Temple and Schur bounds for Cu₆ as a Möbius ladder with 3 rungs

All 6 sites are Cu²⁺ (s = 1/2). H = Σ J Sᵢ·Sⱼ over 9 bonds (model values, cm⁻¹):
J = 30 on 1–4, 3–6
J = 25 on 2–5
J = 20 on 1–2, 1–6, 2–3, 3–4, 5–6
J = 16 on 4–5
Bound E(S), the lowest energy of total spin S, and find the ground state's spin.

Bounds are rounded outwards (lower ones down, upper ones up), and the squared elements w and the terms of Schur's sum are rounded up. Errors and differences come from the printed numbers.

With S(…) summing spins, H is H₀ = 20 S(1,3,5)·S(2,4,6) plus V = 10 S₁·S₄ + 5 S₂·S₅ + 10 S₃·S₆ − 4 S₄·S₅. If S(1,5), S(1,3,5), S(2,6) and S(2,4,6) have spins a, b, c and d, H₀ has Kambe's levels ε = −10 b(b+1) − 10 d(d+1) + 10 S(S+1). Piece by piece,
  10 S₁·S₄ ≥ −10×(1/2)×(1/2 + 1) = −7.5
  5 S₂·S₅ ≥ −5×(1/2)×(1/2 + 1) = −3.75
  10 S₃·S₆ ≥ −10×(1/2)×(1/2 + 1) = −7.5
  −4 S₄·S₅ ≥ −4×(1/2)×(1/2) = −1
So V ≥ −7.5 − 3.75 − 7.5 − 1 = −19.75.

By Weyl, a sector's nth level is at least its nth ε − 19.75; ρ is this bound for n = 2. Its first Kambe state has ⟨H⟩ = η ≥ E, where each bond of V adds J × projection factors × the dot product of the groups it joins. V's squared elements w to other states follow from 6j symbols, and only nonzero ones are listed. Temple gives E ≥ η − Σw/(ρ − η) if η < ρ. The Schur complement gives E ≥ L if L < ρ and Σ w/(ε − 19.75 − L) ≤ η − L.

S = 0, 5 multiplets: (a, b, c, d) = (1, 3/2, 1, 3/2) at ε = −75, (0, 1/2, 0, 1/2) at −15, (0, 1/2, 1, 1/2) at −15, (1, 1/2, 0, 1/2) at −15, …
  η = −75 + 10×(1/3)×(1/3)×(−15/4) + 5×(1/3)×(1/3)×(−15/4) + 10×(1/3)×(1/3)×(−15/4) − 4×(1/3)×(1/3)×(−15/4) = −83.75, and ρ = −34.75.
  To (0, 1/2, 0, 1/2) at −15: w = 5²×1/8 = 3.125
  To (0, 1/2, 1, 1/2) at −15: w = (2×10 + 5 + 2×4)²×1/24 = 45.375
  To (1, 1/2, 0, 1/2) at −15: w = (5 + 2×10)²×1/24 < 26.0417
  To (1, 1/2, 1, 1/2) at −15: w = (2×10 − 5 + 2×10 − 2×4)²×1/72 = 10.125
  Temple: E ≥ −83.75 − 84.6667/49 ≥ −85.48.
  Schur: L = −85.43 works, as 3.125/50.68 + 45.375/50.68 + 26.0417/50.68 + 10.125/50.68 ≤ 0.06167 + 0.89533 + 0.51385 + 0.19979 = 1.67064 ≤ 1.68.

S = 1, 9 multiplets: (a, b, c, d) = (1, 3/2, 1, 3/2) at ε = −55, (0, 1/2, 1, 3/2) at −25, (1, 1/2, 1, 3/2) at −25, (1, 3/2, 0, 1/2) at −25, …
  η = −55 + 10×(1/3)×(1/3)×(−11/4) + 5×(1/3)×(1/3)×(−11/4) + 10×(1/3)×(1/3)×(−11/4) − 4×(1/3)×(1/3)×(−11/4) = −737/12, between −61.4167 and −61.4166, and ρ = −44.75.
  To (0, 1/2, 1, 3/2) at −25: w = (10 − 5 + 4)²×5/108 = 3.75
  To (1, 1/2, 1, 3/2) at −25: w = (10 + 5 − 2×10 − 4)²×5/324 = 1.25
  To (1, 3/2, 0, 1/2) at −25: w = (5 − 10)²×5/108 < 1.1575
  To (1, 3/2, 1, 1/2) at −25: w = (2×10 − 5 − 10 − 2×4)²×5/324 < 0.13889
  To (0, 1/2, 0, 1/2) at 5: w = 5²×5/72 < 1.7362
  To (0, 1/2, 1, 1/2) at 5: w = (2×10 + 5 + 2×4)²×5/216 < 25.209
  To (1, 1/2, 0, 1/2) at 5: w = (5 + 2×10)²×5/216 < 14.468
  To (1, 1/2, 1, 1/2) at 5: w = (2×10 − 5 + 2×10 − 2×4)²×5/648 = 5.625
  Temple: E ≥ −61.4167 − 53.33459/16.6666 ≥ −64.62.
  Schur: L = −62.75 works, as 3.75/18 + 1.25/18 + 1.1575/18 + 0.13889/18 + 1.7362/48 + 25.209/48 + 14.468/48 + 5.625/48 ≤ 0.2084 + 0.0695 + 0.0644 + 0.0078 + 0.0362 + 0.5252 + 0.3015 + 0.1172 = 1.3302 ≤ 1.3333.

Diagonalization certifies −85.1566 ≤ E(0) ≤ −85.1565. Errors from that upper end, relative to η − E ≈ −83.75 + 85.1565 = 1.4065, with Schur and Ritz keeping the lowest Kambe states exactly:
  Weyl: ≥ −94.75 (682%)
  Temple: ≥ −85.48 (23%)
  1 state: ≥ −85.43 (19%), ≤ −83.75 (100%)
Second-order perturbation theory, −83.75 − 3.125/60 − 45.375/60 − 26.0417/60 − 10.125/60 ≈ −85.1611, is too low by 0.33% of η − E.

For other spins Weyl gives E(2) ≥ −34.75 from (1, 3/2, 1, 3/2), E(3) ≥ 25.25 from (1, 3/2, 1, 3/2). So S = 0 is lowest, by between −62.75 + 85.1565 = 22.4065 and −61.4166 + 85.1566 = 23.74 cm⁻¹.